Handy–Bessis bounds for the potential 1/r + 0.5r³ + r⁴ (two dimensions, ℓ = 0)

A particle in two dimensions has H = ½p² + V(r), with V = 1/r + 0.5r³ + r⁴ and ħ = m = 1. Its angular momentum is ℓ = 0. Bound the lowest level of this sector, E₀.

Bounds, including derived ones, are rounded outwards (lower ones down, upper ones up). Widths come from the printed numbers.

The reduced radial function u obeys −0.5u″ + Uu = Eu, with U = −0.125r⁻² + r⁻¹ + 0.5r³ + r⁴, and vanishes at the origin like √r. The lowest state has no node, so μₜ = ∫rᵗ Gu dr, with G = √r, are the moments of a positive measure. For a test function Gh, (H − E)Gh = GR with
  R = −0.5h″ − 0.5r⁻¹h′ + (r⁴ + 0.5r³ + r⁻¹ − E)h.
At E = E₀, ∫GRu dr = 0. Taking h = rᵗ gives
  μₜ₊₄ + 0.5μₜ₊₃ − Eμₜ + μₜ₋₁ − 0.5t²μₜ₋₂ = 0
With μ₀ = 1, in terms of E, μ₁, μ₋₁, μ₂ and μ₃,
  μ₄ = E − μ₋₁ − 0.5μ₃
  μ₅ = −1 − 0.5E + Eμ₁ + μ₋₁ + 0.25μ₃
  μ₆ = 2.5 + 0.25E − μ₁ − 0.5Eμ₁ − 0.5μ₋₁ + Eμ₂ − 0.125μ₃
  μ₇ = (−20 − 2E + 80μ₁ + 4Eμ₁ + 4μ₋₁ − 16μ₂ − 8Eμ₂ + μ₃ + 16Eμ₃)/16

Their Hankel matrix must be positive, also when weighted by r⁻¹. For instance,
  μ₂μ₄ − μ₃² = Eμ₂ − 0.5μ₂μ₃ − μ₂μ₋₁ − μ₃² ≥ 0
  μ₃μ₅ − μ₄² = −E² − μ₃ + 0.5Eμ₃ + 2Eμ₋₁ + Eμ₁μ₃ − μ₋₁² ≥ 0
Where that fails, some h has R > 0, which the integral above forbids at E₀. At E = 1,
  h = 1
  h′ = 0
  h″ = 0
  R = r⁴ + 0.5r³ − 1 + r⁻¹
R is positive for r > 0, with minimum 0.84 at r ≈ 0.695. As h > 0 too, the local energy E + R/h exceeds E, and E₀ > 1 (Barta).
At E = 5.4,
  h = r⁴ − 7r³ + 16r² − 11.4r − 0.4
  h′ = 4r³ − 21r² + 32r − 11.4
  h″ = 12r² − 42r + 32
  R = r⁸ − 6.5r⁷ + 12.5r⁶ − 3.4r⁵ − 11.5r⁴ + 38.6r³ − 101.4r² + 109.06r − 41.24 + 5.3r⁻¹
R is positive for r > 0, with minimum 0.22 at r ≈ 1.35. Here h changes sign at r ≈ 1.52. Kept only where h < 0, so that hR < 0, the test function is a trial state of energy below E, so E₀ < 5.4.
The table has the best bounds found as more moments are used, each with an exactly checked h. Diagonalization guides the search for E. The interval's width is relative to the first excitation energy in this sector, E₁ − E₀ ≈ 5.07.

moments up to | matrix size | E₀ | width | seconds
r⁴ | 3 | ≥ 1.8 | — | 0.01
r⁶ | 4 | ≥ 2.2 | — | 0.02
r⁸ | 5 | [3.2, 4.9] | 0.34 | 0.02
r¹⁰ | 6 | [3.62, 3.94] | 0.063 | 0.03
r¹² | 7 | [3.731, 3.792] | 0.012 | 0.03
r¹⁴ | 8 | [3.7600, 3.773] | 0.0026 | 0.04
r¹⁶ | 9 | [3.7628, 3.7655] | 5.3×10⁻⁴ | 0.05
r²⁰ | 11 | [3.76459, 3.764691] | 2.0×10⁻⁵ | 0.08
r²⁴ | 13 | [3.7646701, 3.76467344] | 6.6×10⁻⁷ | 0.1
r²⁸ | 15 | [3.76467286, 3.76467297] | 2.2×10⁻⁸ | 0.2

With moments up to r¹⁰: without the matrix weighted by r⁻¹, only E₀ ≥ −2.0 is found. Any positive factor may multiply both the measure and the test function, which changes the recursion. With moments up to r¹⁰, and factors scaled to the diagonalized state's size:

factor | E₀ | width
exp(−0.5r) | [3.55, 3.89] | 0.067
exp(−1.4r) | [3.61, 3.87] | 0.051
exp(−3r) | [3.68, 4.07] | 0.077
exp(−0.3r²) | [3.64, 3.800] | 0.032
exp(−0.8r²) | [3.746, 3.801] | 0.011
exp(−2r²) | [3.755, 3.810] | 0.011

With the factor exp(−2r²),
  R = −0.5h″ + (4r − 0.5r⁻¹)h′ + (r⁴ + 0.5r³ − 8r² + 4 + r⁻¹ − E)h
  μₜ₊₄ + 0.5μₜ₊₃ − 8μₜ₊₂ + [4(t + 1) − E]μₜ + μₜ₋₁ − 0.5t²μₜ₋₂ = 0
At E = 3.6,
  h = r⁴ − 0.7r³ + r² + 0.2r + 0.29
  h′ = 4r³ − 2.1r² + 2r + 0.2
  h″ = 12r² − 4.2r + 2
  R = r⁸ − 0.2r⁷ − 7.35r⁶ + 6.3r⁵ + 8.79r⁴ − 9.135r³ − 2.62r² + 5.03r − 1.684 + 0.19r⁻¹
R is positive for r > 0, with minimum 0.030 at r ≈ 0.637. Also h > 0, so E₀ > 3.6.
At E = 3.83,
  h = r⁶ − 4r⁵ + 4.6r⁴ − 4r³ + 0.5r² − 1.05r − 0.414
  h′ = 6r⁵ − 20r⁴ + 18.4r³ − 12r² + r − 1.05
  h″ = 30r⁴ − 80r³ + 55.2r² − 24r + 1
  R = r¹⁰ − 3.5r⁹ − 5.4r⁸ + 30.3r⁷ − 14.13r⁶ − 48.48r⁵ + 47.443r⁴ + 14.113r³ − 33.403r² + 14.1215r − 2.12038 + 0.111r⁻¹
R is positive for r > 0, with minimum 0.0044 at r ≈ 0.560. Here h changes sign at r ≈ 2.88, so E₀ < 3.83.

moments up to | E₀ with this factor | width | seconds
r⁴ | ≥ −8.0 | — | 0.01
r⁶ | [0.6, 6.6] | 1.2 | 0.02
r⁸ | [3.66, 4.27] | 0.12 | 0.02
r¹⁰ | [3.755, 3.810] | 0.011 | 0.03
r¹² | [3.7601, 3.7653] | 0.0010 | 0.03
r¹⁴ | [3.76436, 3.76484] | 9.5×10⁻⁵ | 0.04
r¹⁶ | [3.7646695, 3.764718] | 9.6×10⁻⁶ | 0.05
r²⁰ | [3.76467262, 3.76467305] | 8.5×10⁻⁸ | 0.08

Together, these bounds put E₀ in [3.76467286, 3.76467297].

Let E* be the lowest level for ℓ = 1. With test functions r^(3/2) exp(−2r²) h,
  R = −0.5h″ + (4r − 1.5r⁻¹)h′ + (r⁴ + 0.5r³ − 8r² + 8 + r⁻¹ − E)h
  μₜ₊₄ + 0.5μₜ₊₃ − 8μₜ₊₂ + [4(t + 2) − E]μₜ + μₜ₋₁ − 0.5t(t + 2)μₜ₋₂ = 0
  μ₄ = −8 + E − μ₋₁ + 8μ₂ − 0.5μ₃
  μ₅ = 3 − 0.5E − 12μ₁ + Eμ₁ + 2μ₋₁ − 4μ₂ + 8.25μ₃
  μ₆ = −61.5 + 8.25E + 5μ₁ − 0.5Eμ₁ − 9μ₋₁ + 50μ₂ + Eμ₂ − 8.125μ₃
At E = 5.14,
  h = r⁴ − 0.6r³ + 1.4r² + 0.25r + 0.785
  h′ = 4r³ − 1.8r² + 2.8r + 0.25
  h″ = 12r² − 3.6r + 2.8
  R = r⁸ − 0.1r⁷ − 6.9r⁶ + 5.75r⁵ + 8.57r⁴ − 9.5235r³ − 3.676r² + 7.615r − 3.1049 + 0.41r⁻¹
R is positive for r > 0, with minimum 0.0022 at r ≈ 0.763. Also h > 0, so E* > 5.14.
At E = 5.18,
  h = r⁶ − 4.4r⁵ + 6.6r⁴ − 6.8r³ + 2.1r² − 1.54r − 0.95
  h′ = 6r⁵ − 22r⁴ + 26.4r³ − 20.4r² + 4.2r − 1.54
  h″ = 30r⁴ − 88r³ + 79.2r² − 40.8r + 4.2
  R = r¹⁰ − 3.9r⁹ − 3.6r⁸ + 31.7r⁷ − 27.28r⁶ − 45.498r⁵ + 77.292r⁴ − 5.331r³ − 55.678r² + 42.5972r − 12.619 + 1.36r⁻¹
R is positive for r > 0, with minimum 0.0056 at r ≈ 0.670. Here h changes sign at r ≈ 2.86, so E* < 5.18.
Moments up to r²⁰ put E* in [5.16103199, 5.16103228], and E* − E₀ in [1.39635902, 1.39635942].